O(5) quantum rotors on the honeycomb lattice

Each site of the infinite honeycomb lattice has a unit vector n with 5 components, whose squared angular momentum L² has levels l(l + 3). A site has 3 neighbours.
H = ½ Σ L_i² − 20 Σ_⟨ij⟩ n_i·n_j.
Bound the ground-state energy per site, e.

Bounds are rounded outwards (lower ones down, upper ones up). Gaps come from the printed bounds.

Write the coupling as −30n·γn, where the matrix γ has 1/3 on bonds. Then −1 ≤ γ ≤ 1, and dropping L² gives e ≥ −30. Next give each bond the share |γ_ij| of its ends' kinetic energy. Its ground state is rotation invariant, and there it is |γ_ij| times the pendulum L² − 60 cos θ, with cos θ = n_i·n_j, which is tridiagonal on the zonal harmonics C_l, since cos θ C_l = ((l + 3)C_(l+1) + l C_(l−1))/(2l + 3). Its off-diagonal entries are negative, so putting any positive numbers in place of the C_l bounds it by the least ratio of a row's value to its C_l. Successive ratios C_l/C_(l−1) = 0.675, 0.559, 0.465, 0.39, 0.331, 0.29, 0.328, 1, 1, … give at least −40.62. The shares add up to ½ per site, so e ≥ −20.310.

Completing a square gives L_i² ≥ div F_i − F_i² for any tangent field F_i. For a matrix B = b(γ), let F_i be the part of (Bn)_i tangent to the sphere, and s = n_i·(Bn)_i. Then L_i² ≥ 4(B_ii − s) + s² − (Bn)_i², and s² − 4s ≥ −4. What is left of H is a quadratic form in unit vectors, which its extreme eigenvalue bounds, so
e ≥ 2 tr b − 2 − ½ max(b² + 60γ),
with the trace taken per site and the maximum over −1 ≤ γ ≤ 1. Closed walks give tr γ² = 3/3² = 1/3, tr γ⁴ = 15/3⁴ and tr γ⁶ = 93/3⁶, while tr γ = tr γ³ = tr γ⁵ = 0.
b = 6.06 − 4.95γ has tr b = 6.06 and b² + 60γ = 36.7236 + 0.006γ + 24.5025γ² ≤ 61.233, so e ≥ −20.497.
b = 7.6 − 4.82γ − 2.19γ² has tr b = 6.87 and b² + 60γ = 57.76 − 13.264γ − 10.0556γ² + 21.1116γ³ + 4.7961γ⁴ ≤ 60.349, so e ≥ −18.435.
b = 7.75 − 3.87γ − 2.08γ² − 1.42γ³ has tr b ≈ 7.05667 and b² + 60γ = 60.0625 + 0.015γ − 17.2631γ² − 5.9108γ³ + 15.3172γ⁴ + 5.9072γ⁵ + 2.0164γ⁶ ≤ 60.145, so e ≥ −17.960.
The spherical model's b = √(60 − 60γ) has tr b ≥ 7.3148 by Gauss quadrature, so e ≥ −17.371, which is the spin-wave energy less 2.

From above, independent rotors with |ψ|² = exp(κ cos θ) have ⟨cos θ⟩ = m(κ) = I_(5/2)(κ)/I_(3/2)(κ) and energy ½κm − 30m². At κ = 14, m = 0.86264 and e ≤ −16.285. If |ψ|² is the distribution of the directions of correlated Gaussian vectors, the bound is only −14.951.

The table collects the lower bounds, by the degree of b. Gaps to −16.285 are relative to the best trial state's zero-point energy, −16.285 + 30 = 13.715.
method | e ≥ | gap | seconds
single bonds | −20.310 | 29% | –
degree 1 | −20.497 | 31% | 0.007
degree 2 | −18.435 | 16% | 0.02
degree 3 | −17.960 | 12% | 0.01
degree 5 | −17.541 | 9.2% | 0.02
degree 8 | −17.429 | 8.3% | 0.1
square root | −17.371 | 7.9% | 0.08
So −17.371 ≤ e ≤ −16.285. Second-order perturbation theory gives −(3/2 × 400)/20 ≈ −30.000, below the proved floor. Spin waves give −30 + 2 × 7.315 ≈ −15.37, above a trial state.

With N components, the coupling scaled as N(N − 1), and the better lower bound's gap relative to the size of the upper bound:
N | factor | e ≥ (bonds) | e ≥ (square root) | e ≤ | state | gap
2 | 0.1 | −2.169 | −1.969 | −1.835 | product | 7.3%
3 | 0.3 | −6.26 | −5.50 | −5.14 | product | 7.0%
9 | 3.6 | −71.88 | −60.49 | −56.77 | product | 6.6%
16 | 12 | −237.60 | −198.09 | −189.61 | Gaussian | 4.5%
32 | 49.6 | −976.20 | −809.63 | −792.34 | Gaussian | 2.2%